Example 1. Bounds on the energy as Ge–H2 and Ge–H3 change: germylene, in 6-31G

Germylene (GeH₂, SMILES [GeH2]). Its nuclei are fixed at these points, in Å:
Ge 0 0 0.069
H2 0 −1.101 −1.103
H3 0 1.101 −1.103
We keep 6 electrons in 17 localized RHF/6-31G orbitals, and freeze 28 core electrons. They are 3 filled, 3 empty valence and 11 outer. We vary Ge–H2 and Ge–H3, and find the orbitals anew at each point.

At each point H is the Hamiltonian in those orbitals, defined by its integrals rounded to doubles, and E₀ is its lowest singlet energy, in this finite basis and not the continuum. Energies are in millihartree, measured from −2076.12345 hartree. Hartree–Fock means the solution that our iterations reach, which need not be the lowest. Bounds are proved, rounding errors included, and other numbers are only computed. The bounds are rounded outwards, and the windows between them come from the printed numbers. A solve can stop short of its optimum, usually by under 0.1 millihartree, so two solves of the same program can differ slightly.

A lower bound L comes from a semidefinite program that writes H − L as a sum of squares, plus terms that vanish at this electron number and spin. The P, Q and G conditions supply the squares O†O in which O is a sum of terms a_p a_q (P), of terms a†_p a†_q (Q), or of terms a†_p a_q and a constant (G). The T2′ condition supplies (C + u)†(C + u) + (C + v)(C + v)†, whose three-body parts cancel. Here C is a sum of cubic terms a†_p a_q a_r, and u and v are sums of single annihilators. The T1 condition supplies C†C + CC† with C a sum of terms a_p a_q a_r. For a singlet, T1 and T2′ each split by the spin of C, into a doublet and a quartet part. The quartet part of T2′ has no u or v, so it is plain T2. The dual program minimizes the energy over one- and two-electron density matrices that give the vanishing terms a zero mean and no allowed square a negative one. No real state need have these relaxed density matrices. A square's mean is a quadratic form in its coefficients, so each condition says that this form's matrix has no negative eigenvalue. To write it, we normal-order the terms with respect to Hartree–Fock, and count distinct products of spin-orbital operators as orthonormal.

In the tables of lower bounds, each row adds its own conditions to P, Q and G. T2′ there means its doublet part. Some rows restrict the index triples pqr of C, but not u and v. Occupied means filled in Hartree–Fock, and outer orbitals are the empty ones beyond the valence shells. Before the bound comes the lowest eigenvalue of the added matrix at the relaxed density matrices of P, Q and G (in the last row, of T1 and the T2 quartet at those of T2′), in thousandths. A negative eigenvalue is a violation, and any above −0.05 is shown as 0.

Upper bounds come from selected-CI trial states of up to about a million determinants. For each state we try two or more choices of orbitals and starting point, suggested by a rough solve with the whole T2′ doublet, and keep the most promising. The number in brackets after each upper bound is the state's second-order perturbation correction, which estimates how far the bound is from the truth, unless the search has missed a lower state. Where a second-order correction has too many terms to sum, we estimate it from a random sample of them. After the rough solve, each solve starts near the trial state's density matrices or from an earlier solution, so a relaxed value that hardly affects the lower bound can stay too close to the trial state's.

To gauge the correlation, we look at some of the strongest pair excitations, which move both electrons of a filled orbital i to an empty one a. Each couples to Hartree–Fock by K = (ia|ia) and lies Δ above it, so mixing in that one alone changes the energy by Δ/2 − √(Δ²/4 + K²). We also test some standard approximations, for the same H, against the bounds, and round them towards the bounds. The Hartree–Fock and coupled-cluster equations have several solutions, and we give the ones that our iterations reach. Our Hartree–Fock solution need not be the lowest, and the approximations' errors depend on it. A leading U means that the method starts from unrestricted Hartree–Fock. Such a method mixes spins, so it may describe a lower state of another spin. We seek an unrestricted Hartree–Fock solution from ten random starts, go on with the most promising, and give it wherever it converges to more than 0.1 below the restricted one. We discard a search that doesn't converge, even if it has already gone far lower.

At 1.61 Å.
Hartree–Fock gives 0.0.
Pair excitations: σ(Ge–H2) → σ*(Ge–H2) has K = 122 and Δ = 1068, which give −13.8; sp(Ge) → px(Ge) has K = 65 and Δ = 443, which give −9.3.
Approximations: MP2 −44.8, CCSD −64.6, CCSD(T) −65.2.
The trial state has the natural occupations …, 1.96, 1.93, 0.04, 0.04, …, and gives E₀ ≤ −65.4 (0.00).
conditions | T2′ triples | lowest eigenvalue | E₀ ≥ | window
P, Q and G alone | 0 | – | −74.5 | 9.1
T1 | – | −8.1 | −71.0 | 5.6
T2 quartet | – | −6.6 | −69.5 | 4.1
T2′ with p occupied | 867 | −14.7 | −69.9 | 4.5
T2′ with no outer index | 216 | −13.6 | −71.6 | 6.2
T2′ in full | 4913 | −18.8 | −65.6 | 0.2
T2′, T1 and the T2 quartet | – | 0 | −65.6 | 0.2
Too high: MP2 by at least 20.6, CCSD by at least 0.8 and CCSD(T) by at least 0.2.

At 1.85 Å, where the nuclei that differ from the full geometry above are at H2 0 −1.267 −1.279; H3 0 1.267 −1.279.
Hartree–Fock gives 23.0.
Pair excitations: σ(Ge–H3) → σ*(Ge–H3) has K = 123 and Δ = 806, which give −18.4; s(Ge) → px(Ge) has K = 70 and Δ = 509, which give −9.5.
Approximations: MP2 −26.7, CCSD −51.1, CCSD(T) −51.9.
The trial state has the natural occupations …, 1.93, 1.92, 0.07, 0.05, …, and gives E₀ ≤ −52.1 (−0.01).
conditions | T2′ triples | lowest eigenvalue | E₀ ≥ | window
P, Q and G alone | 0 | – | −61.8 | 9.7
T1 | – | −10.5 | −57.7 | 5.6
T2 quartet | – | −8.8 | −56.5 | 4.4
T2′ with p occupied | 867 | −17.5 | −56.9 | 4.8
T2′ with no outer index | 216 | −16.8 | −58.5 | 6.4
T2′ in full | 4913 | −22.0 | −52.4 | 0.3
T2′, T1 and the T2 quartet | – | 0 | −52.4 | 0.3
Too high: MP2 by at least 25.4, CCSD by at least 1.0 and CCSD(T) by at least 0.2.

At 2.15 Å, where the nuclei that differ from the full geometry above are at H2 0 −1.472 −1.497; H3 0 1.472 −1.497.
Hartree–Fock gives 79.9, and unrestricted 78.1 with ⟨S²⟩ = 0.34.
Pair excitations: σ(Ge–H3) → σ*(Ge–H3) has K = 124 and Δ = 577, which give −25.5; s(Ge) → px(Ge) has K = 74 and Δ = 566, which give −9.5.
Approximations: MP2 22.8, CCSD −9.9, CCSD(T) −11.1, UMP2 32.0, UCCSD −9.5, UCCSD(T) −10.8.
The trial state has the natural occupations …, 1.89, 1.89, 0.12, 0.10, …, and gives E₀ ≤ −11.4 (−0.01).
conditions | T2′ triples | lowest eigenvalue | E₀ ≥ | window
P, Q and G alone | 0 | – | −21.7 | 10.3
T1 | – | −14.7 | −17.2 | 5.8
T2 quartet | – | −12.0 | −16.3 | 4.9
T2′ with p occupied | 867 | −22.8 | −16.7 | 5.3
T2′ with no outer index | 216 | −21.8 | −18.0 | 6.6
T2′ in full | 4913 | −27.9 | −11.7 | 0.3
T2′, T1 and the T2 quartet | – | −0.1 | −11.7 | 0.3
Too high: MP2 by at least 34.2, CCSD by at least 1.5, CCSD(T) by at least 0.3, UMP2 by at least 43.4, UCCSD by at least 1.9 and UCCSD(T) by at least 0.6.

At 2.60 Å, where the nuclei that differ from the full geometry above are at H2 0 −1.781 −1.825; H3 0 1.781 −1.825.
Hartree–Fock gives 175.0, and unrestricted 120.3 with ⟨S²⟩ = 1.44.
Pair excitations: σ(Ge–H2) → σ*(Ge–H2) has K = 128 and Δ = 366, which give −40.3; s(Ge) → px(Ge) has K = 77 and Δ = 609, which give −9.6.
Approximations: MP2 103.0, CCSD 52.1, CCSD(T) 49.7, UMP2 96.8, UCCSD 55.6, UCCSD(T) 53.5.
The trial state has the natural occupations …, 1.77, 1.76, 0.25, 0.23, …, and gives E₀ ≤ 49.8 (−0.01).
conditions | T2′ triples | lowest eigenvalue | E₀ ≥ | window
P, Q and G alone | 0 | – | 38.3 | 11.5
T1 | – | −24.9 | 42.7 | 7.1
T2 quartet | – | −21.0 | 44.0 | 5.8
T2′ with p occupied | 867 | −34.0 | 43.4 | 6.4
T2′ with no outer index | 216 | −39.9 | 42.5 | 7.3
T2′ in full | 4913 | −43.0 | 49.2 | 0.6
T2′, T1 and the T2 quartet | – | −0.2 | 49.2 | 0.6
Too high: MP2 by at least 53.2, CCSD by at least 2.3, UMP2 by at least 47.0, UCCSD by at least 5.8 and UCCSD(T) by at least 3.7. Between the bounds or within 0.1 of them: CCSD(T).

At 3.05 Å, where the nuclei that differ from the full geometry above are at H2 0 −2.089 −2.154; H3 0 2.089 −2.154.
Hartree–Fock gives 259.8, and unrestricted 133.4 with ⟨S²⟩ = 1.81.
Pair excitations: σ(Ge–H2) → σ*(Ge–H2) has K = 135 and Δ = 244, which give −60.0; s(Ge) → px(Ge) has K = 79 and Δ = 627, which give −9.8.
Approximations: MP2 167.0, CCSD 90.9, CCSD(T) 86.0, UMP2 115.3, UCCSD 95.1, UCCSD(T) 93.3.
The trial state has the natural occupations …, 1.57, 1.56, 0.45, 0.42, …, and gives E₀ ≤ 89.2 (−0.01).
conditions | T2′ triples | lowest eigenvalue | E₀ ≥ | window
P, Q and G alone | 0 | – | 76.9 | 12.3
T1 | – | −39.2 | 80.9 | 8.3
T2 quartet | – | −31.4 | 82.6 | 6.6
T2′ with p occupied | 867 | −49.5 | 81.9 | 7.3
T2′ with no outer index | 216 | −71.6 | 81.1 | 8.1
T2′ in full | 4913 | −75.0 | 88.4 | 0.8
T2′, T1 and the T2 quartet | – | −0.3 | 88.4 | 0.8
Too low: CCSD(T) by at least 2.4. Too high: MP2 by at least 77.8, CCSD by at least 1.7, UMP2 by at least 26.1, UCCSD by at least 5.9 and UCCSD(T) by at least 4.1.

At 3.70 Å, where the nuclei that differ from the full geometry above are at H2 0 −2.534 −2.627; H3 0 2.534 −2.627.
Hartree–Fock gives 354.0, and unrestricted 138.3 with ⟨S²⟩ = 1.96.
Pair excitations: σ(Ge–H2) → σ*(Ge–H2) has K = 146 and Δ = 148, which give −89.7; s(Ge) → px(Ge) has K = 79 and Δ = 635, which give −9.7.
Approximations: MP2 218.0, CCSD 102.4, CCSD(T) 89.2, UMP2 122.0, UCCSD 112.8, UCCSD(T) 112.3.
The trial state has the natural occupations …, 1.27, 1.26, 0.74, 0.72, …, and gives E₀ ≤ 110.5 (−0.01).
conditions | T2′ triples | lowest eigenvalue | E₀ ≥ | window
P, Q and G alone | 0 | – | 99.4 | 11.1
T1 | – | −50.7 | 102.6 | 7.9
T2 quartet | – | −33.8 | 103.9 | 6.6
T2′ with p occupied | 867 | −64.5 | 103.3 | 7.2
T2′ with no outer index | 216 | −102.4 | 102.3 | 8.2
T2′ in full | 4913 | −108.1 | 109.7 | 0.8
T2′, T1 and the T2 quartet | – | −1.3 | 109.7 | 0.8
Too low: CCSD by at least 7.3 and CCSD(T) by at least 20.5. Too high: MP2 by at least 107.5, UMP2 by at least 11.5, UCCSD by at least 2.3 and UCCSD(T) by at least 1.8.

The best bounds put the energy relative to 1.61 Å in these intervals.
point | at least | at most
1.85 Å | 13.0 | 13.5
2.15 Å | 53.7 | 54.2
2.60 Å | 114.6 | 115.4
3.05 Å | 153.8 | 154.8
3.70 Å | 175.1 | 176.1
They prove that 1.61 Å is the lowest of these points.

Example 2. Bounds on the energy as Ni–H2, Ni–H3, Ni–H4 and Ni–H5 change: NiH₄²⁻ (singlet), in 6-31G

The definitions and methods carry over from above, with every symbol now referring to this example.

NiH₄²⁻, square planar at the metal. Its nuclei are fixed at these points, in Å:
Ni 0 0 0
H2 1.52 0 0
H3 −1.52 0 0
H4 0 1.52 0
H5 0 −1.52 0
We keep 16 electrons in 26 localized RHF/6-31G orbitals, and freeze 18 core electrons. They are 8 filled, 2 empty valence and 16 outer. We vary Ni–H2, Ni–H3, Ni–H4 and Ni–H5, and find the orbitals anew at each point.

Energies are in millihartree, measured from −1508.50796 hartree.

The charge is the net charge of H2, H3, H4 and H5, from intrinsic atomic orbitals (built on a minimal ANO-RCC basis, with no 4p shell on Ni), with each outer orbital counted on its own atom.

Our Hartree–Fock solution need not be the lowest, and the approximations' errors depend on it.

At 1.52 Å.
Hartree–Fock gives 0.0, and unrestricted −5.6 with ⟨S²⟩ = 0.50.
Pair excitations: dyz(Ni) → outer dyz(Ni) has K = 181 and Δ = 4287, which give −7.6; dxy(Ni) → outer dxy(Ni) has K = 179 and Δ = 4333, which give −7.4.
Approximations: MP2 −263.4, CCSD −291.6, CCSD(T) −304.5, UMP2 −245.1, UCCSD −291.6, UCCSD(T) −304.0.
The trial state has the natural occupations …, 1.89, 1.88, 0.12, 0.10, … and the charge −2.19, and gives E₀ ≤ −302.7 (−3.4).
conditions | T2′ triples | lowest eigenvalue | E₀ ≥ | window | relaxed charge
P, Q and G alone | 0 | – | −416.1 | 113.4 | −1.86
T2′ with a repeated index | 1976 | −44.9 | −398.8 | 96.1 | −1.88
T2′ in full | 17576 | −86.0 | −316.9 | 14.2 | −1.97
T2′, T1 and the T2 quartet | – | −2.7 | −314.9 | 12.2 | −2.01
Too high: MP2 by at least 39.3, CCSD by at least 11.1, UMP2 by at least 57.6 and UCCSD by at least 11.1. Between the bounds or within 0.1 of them: CCSD(T) and UCCSD(T).

At 1.75 Å, where the nuclei that differ from the full geometry above are at H2 1.75 0 0; H3 −1.75 0 0; H4 0 1.75 0; H5 0 −1.75 0.
Hartree–Fock gives −34.9, and unrestricted −59.7 with ⟨S²⟩ = 0.83.
Pair excitations: dyz(Ni) → outer dyz(Ni) has K = 180 and Δ = 4319, which give −7.5; dxy(Ni) → outer dxy(Ni) has K = 177 and Δ = 4391, which give −7.1.
Approximations: MP2 −255.5, CCSD −295.7, CCSD(T) −308.6, UMP2 −252.0, UCCSD −293.8, UCCSD(T) −306.0.
The trial state has the natural occupations …, 1.90, 1.87, 0.16, 0.09, … and the charge −2.32, and gives E₀ ≤ −307.4 (−2.7).
conditions | T2′ triples | lowest eigenvalue | E₀ ≥ | window | relaxed charge
P, Q and G alone | 0 | – | −416.9 | 109.5 | −1.94
T2′ with a repeated index | 1976 | −42.0 | −398.6 | 91.2 | −1.96
T2′ in full | 17576 | −87.6 | −321.0 | 13.6 | −2.09
T2′, T1 and the T2 quartet | – | −2.9 | −319.2 | 11.8 | −2.12
Too high: MP2 by at least 51.9, CCSD by at least 11.7, UMP2 by at least 55.4, UCCSD by at least 13.6 and UCCSD(T) by at least 1.4. Between the bounds or within 0.1 of them: CCSD(T).

At 2.05 Å, where the nuclei that differ from the full geometry above are at H2 2.05 0 0; H3 −2.05 0 0; H4 0 2.05 0; H5 0 −2.05 0.
Hartree–Fock gives −14.8. Our unrestricted search doesn't converge to a solution more than 0.1 lower here, so we discard it, however low it has gone.
Pair excitations: dz²(Ni) → dx²−y²(Ni) has K = 39 and Δ = 137, which give −10.3; dxz(Ni) → dx²−y²(Ni) has K = 36 and Δ = 130, which give −9.3.
Approximations: MP2 −208.7, CCSD −253.8, CCSD(T) −267.7.
The trial state has the natural occupations …, 1.89, 1.85, 0.23, 0.09, … and the charge −2.45, and gives E₀ ≤ −267.0 (−2.6).
conditions | T2′ triples | lowest eigenvalue | E₀ ≥ | window | relaxed charge
P, Q and G alone | 0 | – | −376.0 | 109.0 | −2.09
T2′ with a repeated index | 1976 | −56.5 | −358.3 | 91.3 | −2.10
T2′ in full | 17576 | −116.3 | −283.3 | 16.3 | −2.23
T2′, T1 and the T2 quartet | – | −4.0 | −280.9 | 13.9 | −2.25
Too high: MP2 by at least 58.3 and CCSD by at least 13.2. Between the bounds or within 0.1 of them: CCSD(T).

At 2.45 Å, where the nuclei that differ from the full geometry above are at H2 2.45 0 0; H3 −2.45 0 0; H4 0 2.45 0; H5 0 −2.45 0.
Hartree–Fock gives 58.3. Our unrestricted search doesn't converge to a solution more than 0.1 lower here, so we discard it, however low it has gone.
Pair excitations: dz²(Ni) → dx²−y²(Ni) has K = 41 and Δ = 87, which give −16.3; dyz(Ni) → dx²−y²(Ni) has K = 37 and Δ = 80, which give −14.5.
Approximations: MP2 −123.1, CCSD −176.5, CCSD(T) −194.1.
The trial state has the natural occupations …, 1.82, 1.78, 0.37, 0.15, … and the charge −2.45, and gives E₀ ≤ −194.0 (−3.0).
conditions | T2′ triples | lowest eigenvalue | E₀ ≥ | window | relaxed charge
P, Q and G alone | 0 | – | −314.7 | 120.7 | −2.17
T2′ with a repeated index | 1976 | −56.5 | −300.0 | 106.0 | −2.17
T2′ in full | 17576 | −125.0 | −228.0 | 34.0 | −2.24
T2′, T1 and the T2 quartet | – | −11.1 | −222.6 | 28.6 | −2.22
Too high: MP2 by at least 70.9 and CCSD by at least 17.5. Between the bounds or within 0.1 of them: CCSD(T).

At 2.90 Å, where the nuclei that differ from the full geometry above are at H2 2.9 0 0; H3 −2.9 0 0; H4 0 2.9 0; H5 0 −2.9 0.
Hartree–Fock gives 156.7. Our unrestricted search doesn't converge to a solution more than 0.1 lower here, so we discard it, however low it has gone.
Pair excitations: dz²(Ni) → dx²−y²(Ni) has K = 42 and Δ = 58, which give −22.0; dyz(Ni) → dx²−y²(Ni) has K = 38 and Δ = 51, which give −20.3.
Approximations: MP2 −25.2, CCSD −93.7, CCSD(T) −125.8.
The trial state has the natural occupations …, 1.33, 1.27, 0.79, 0.61, … and the charge −2.15, and gives E₀ ≤ −132.2 (−4.3).
conditions | T2′ triples | lowest eigenvalue | E₀ ≥ | window | relaxed charge
P, Q and G alone | 0 | – | −252.7 | 120.5 | −2.06
T2′ with a repeated index | 1976 | −54.1 | −241.4 | 109.2 | −2.07
T2′ in full | 17576 | −131.4 | −173.6 | 41.4 | −2.17
T2′, T1 and the T2 quartet | – | −13.0 | −168.1 | 35.9 | −2.15
Too high: MP2 by at least 107.0, CCSD by at least 38.5 and CCSD(T) by at least 6.4.

At 3.55 Å, where the nuclei that differ from the full geometry above are at H2 3.55 0 0; H3 −3.55 0 0; H4 0 3.55 0; H5 0 −3.55 0.
Hartree–Fock gives 280.0. Our unrestricted search doesn't converge to a solution more than 0.1 lower here, so we discard it, however low it has gone.
Pair excitations: dz²(Ni) → dx²−y²(Ni) has K = 43 and Δ = 32, which give −29.9; dyz(Ni) → dx²−y²(Ni) has K = 39 and Δ = 27, which give −27.8.
Approximations: MP2 75.5, CCSD −7.0, CCSD(T) −35.2.
The trial state has the natural occupations …, 1.42, 1.42, 1.03, 0.97, … and the charge −1.95, and gives E₀ ≤ −100.0 (−5.2).
conditions | T2′ triples | lowest eigenvalue | E₀ ≥ | window | relaxed charge
P, Q and G alone | 0 | – | −197.6 | 97.6 | −1.83
T2′ with a repeated index | 1976 | −69.3 | −189.3 | 89.3 | −1.83
T2′ in full | 17576 | −142.2 | −123.7 | 23.7 | −1.88
T2′, T1 and the T2 quartet | – | −5.6 | −119.3 | 19.3 | −1.89
Too high: MP2 by at least 175.5, CCSD by at least 93.0 and CCSD(T) by at least 64.8.

The best bounds put the energy relative to 1.52 Å in these intervals.
point | at least | at most
1.75 Å | −16.5 | 7.5
2.05 Å | 21.8 | 47.9
2.45 Å | 80.1 | 120.9
2.90 Å | 134.6 | 182.7
3.55 Å | 183.4 | 214.9
They prove that the lowest of these points is 1.52 Å or 1.75 Å, but don't decide which.

Example 3. Bounds on the energy as B–N changes: the singlet BH₂N (SMILES [B]N), in 6-31G

The definitions and methods carry over from above, with every symbol now referring to this example.

The singlet BH₂N (SMILES [B]N). Its nuclei are fixed at these points, in Å:
B 0 0 −0.943
N 0 0 0.399
H3 0 −0.839 0.962
H4 0 0.839 0.962
We keep 10 electrons in 20 localized RHF/6-31G orbitals, and freeze 4 core electrons. They are 5 filled, 5 empty valence and 10 outer. We vary B–N, and find the orbitals anew at each point.

Energies are in millihartree, measured from −80.20786 hartree.

In the tables of lower bounds, each row adds its own conditions to P, Q and G. Before the bound comes the lowest eigenvalue of the added matrix at the relaxed density matrices of P, Q and G, in thousandths. The charge is the net charge of B, from intrinsic atomic orbitals (built on a minimal ANO-RCC basis), with each outer orbital counted on its own atom.

Our Hartree–Fock solution need not be the lowest, and the approximations' errors depend on it.

At 1.34 Å.
Hartree–Fock gives 0.0, and unrestricted −2.3 with ⟨S²⟩ = 0.29.
Pair excitations: sp(B) → py(B) has K = 82 and Δ = 423, which give −15.3; σ(N–H3) → σ*(N–H3) has K = 169 and Δ = 1907, which give −14.9.
Approximations: MP2 −147.7, CCSD −171.5, CCSD(T) −175.4, UMP2 −144.0, UCCSD −171.3, UCCSD(T) −175.3.
The trial state has the natural occupations …, 1.96, 1.89, 0.07, 0.06, … and the charge −0.05, and gives E₀ ≤ −176.2 (−0.04).
conditions | T2′ triples | lowest eigenvalue | E₀ ≥ | window | relaxed charge
P, Q and G alone | 0 | – | −222.1 | 45.9 | −0.08
T1 | – | −19.5 | −208.5 | 32.3 | −0.07
T2 quartet | – | −13.9 | −202.6 | 26.4 | −0.07
T2′ with at least one index occupied | 4625 | −40.3 | −179.7 | 3.5 | −0.06
T2′ in full | 8000 | −40.5 | −177.6 | 1.4 | −0.05
Too high: MP2 by at least 28.5, CCSD by at least 4.7, CCSD(T) by at least 0.8, UMP2 by at least 32.2, UCCSD by at least 4.9 and UCCSD(T) by at least 0.9.

At 1.60 Å, where the nuclei that differ from the full geometry above are at B 0 0 −1.201.
Hartree–Fock gives 19.6, and unrestricted 17.6 with ⟨S²⟩ = 0.26.
Pair excitations: s(B) → py(B) has K = 87 and Δ = 431, which give −16.9; σ(N–H3) → σ*(N–H3) has K = 169 and Δ = 1886, which give −15.0.
Approximations: MP2 −134.1, CCSD −159.4, CCSD(T) −164.0, UMP2 −130.0, UCCSD −159.3, UCCSD(T) −163.8.
The trial state has the natural occupations …, 1.95, 1.88, 0.07, 0.07, … and the charge 0.03, and gives E₀ ≤ −165.0 (−0.05).
conditions | T2′ triples | lowest eigenvalue | E₀ ≥ | window | relaxed charge
P, Q and G alone | 0 | – | −211.9 | 46.9 | 0.00
T1 | – | −22.3 | −197.4 | 32.4 | 0.01
T2 quartet | – | −16.3 | −192.1 | 27.1 | 0.01
T2′ with at least one index occupied | 4625 | −49.6 | −168.8 | 3.8 | 0.03
T2′ in full | 8000 | −49.9 | −166.6 | 1.6 | 0.03
Too high: MP2 by at least 30.9, CCSD by at least 5.6, CCSD(T) by at least 1.0, UMP2 by at least 35.0, UCCSD by at least 5.7 and UCCSD(T) by at least 1.2.

At 1.90 Å, where the nuclei that differ from the full geometry above are at B 0 0 −1.501.
Hartree–Fock gives 81.2, and unrestricted 80.3 with ⟨S²⟩ = 0.18.
Pair excitations: s(B) → py(B) has K = 92 and Δ = 457, which give −17.8; σ(N–H3) → σ*(N–H3) has K = 170 and Δ = 1848, which give −15.5.
Approximations: MP2 −78.8, CCSD −106.0, CCSD(T) −111.8, UMP2 −75.0, UCCSD −105.9, UCCSD(T) −111.7.
The trial state has the natural occupations …, 1.94, 1.87, 0.08, 0.06, … and the charge 0.12, and gives E₀ ≤ −113.3 (−0.04).
conditions | T2′ triples | lowest eigenvalue | E₀ ≥ | window | relaxed charge
P, Q and G alone | 0 | – | −162.7 | 49.4 | 0.06
T1 | – | −25.5 | −147.3 | 34.0 | 0.08
T2 quartet | – | −18.0 | −142.7 | 29.4 | 0.08
T2′ with at least one index occupied | 4625 | −60.8 | −118.1 | 4.8 | 0.11
T2′ in full | 8000 | −61.3 | −115.6 | 2.3 | 0.11
Too high: MP2 by at least 34.5, CCSD by at least 7.3, CCSD(T) by at least 1.5, UMP2 by at least 38.3, UCCSD by at least 7.4 and UCCSD(T) by at least 1.6.

At 2.35 Å, where the nuclei that differ from the full geometry above are at B 0 0 −1.951.
Hartree–Fock gives 169.2, and unrestricted 168.4 with ⟨S²⟩ = 0.23.
Pair excitations: s(B) → py(B) has K = 95 and Δ = 481, which give −18.1; s(B) → px(B) has K = 92 and Δ = 504, which give −16.3.
Approximations: MP2 2.3, CCSD −28.0, CCSD(T) −37.5, UMP2 14.9, UCCSD −28.4, UCCSD(T) −36.6.
The trial state has the natural occupations …, 1.87, 1.86, 0.14, 0.11, … and the charge 0.15, and gives E₀ ≤ −41.2 (−0.06).
conditions | T2′ triples | lowest eigenvalue | E₀ ≥ | window | relaxed charge
P, Q and G alone | 0 | – | −96.8 | 55.6 | 0.11
T1 | – | −25.2 | −80.6 | 39.4 | 0.11
T2 quartet | – | −23.4 | −76.7 | 35.5 | 0.12
T2′ with at least one index occupied | 4625 | −70.7 | −50.4 | 9.2 | 0.13
T2′ in full | 8000 | −72.1 | −46.5 | 5.3 | 0.14
Too high: MP2 by at least 43.5, CCSD by at least 13.2, CCSD(T) by at least 3.7, UMP2 by at least 56.1, UCCSD by at least 12.8 and UCCSD(T) by at least 4.6.

At 2.80 Å, where the nuclei that differ from the full geometry above are at B 0 0 −2.401.
Hartree–Fock gives 236.8. Our unrestricted search doesn't converge to a solution more than 0.1 lower here, so we discard it, however low it has gone.
Pair excitations: s(B) → py(B) has K = 97 and Δ = 490, which give −18.5; s(B) → px(B) has K = 95 and Δ = 499, which give −17.5.
Approximations: MP2 64.8, CCSD 31.7, CCSD(T) 12.2.
The trial state has the natural occupations …, 1.88, 1.49, 0.50, 0.11, … and the charge 0.01, and gives E₀ ≤ −1.1 (−0.07).
conditions | T2′ triples | lowest eigenvalue | E₀ ≥ | window | relaxed charge
P, Q and G alone | 0 | – | −58.4 | 57.3 | 0.10
T1 | – | −20.3 | −42.5 | 41.4 | 0.06
T2 quartet | – | −29.9 | −39.9 | 38.8 | 0.09
T2′ with at least one index occupied | 4625 | −61.4 | −16.0 | 14.9 | 0.11
T2′ in full | 8000 | −63.5 | −11.5 | 10.4 | 0.10
Too high: MP2 by at least 65.9, CCSD by at least 32.8 and CCSD(T) by at least 13.3.

At 3.45 Å, where the nuclei that differ from the full geometry above are at B 0 0 −3.051.
Hartree–Fock gives 303.9. Our unrestricted search doesn't converge to a solution more than 0.1 lower here, so we discard it, however low it has gone.
Pair excitations: s(B) → py(B) has K = 98 and Δ = 494, which give −18.7; s(B) → px(B) has K = 97 and Δ = 496, which give −18.3.
Approximations: MP2 121.6, CCSD 79.1, CCSD(T) 52.5.
The trial state has the natural occupations …, 1.89, 1.00, 0.99, 0.05, … and the charge −0.02, and gives E₀ ≤ 9.1 (−0.01).
conditions | T2′ triples | lowest eigenvalue | E₀ ≥ | window | relaxed charge
P, Q and G alone | 0 | – | −38.2 | 47.3 | 0.09
T1 | – | −12.0 | −25.4 | 34.5 | 0.04
T2 quartet | – | −32.4 | −23.2 | 32.3 | 0.08
T2′ with at least one index occupied | 4625 | −49.6 | −1.8 | 10.9 | 0.09
T2′ in full | 8000 | −51.3 | 1.6 | 7.5 | 0.09
Too high: MP2 by at least 112.5, CCSD by at least 70.0 and CCSD(T) by at least 43.4.

The best bounds put the energy relative to 1.34 Å in these intervals.
point | at least | at most
1.60 Å | 9.6 | 12.6
1.90 Å | 60.6 | 64.3
2.35 Å | 129.7 | 136.4
2.80 Å | 164.7 | 176.5
3.45 Å | 177.8 | 186.7
They prove that 1.34 Å is the lowest of these points.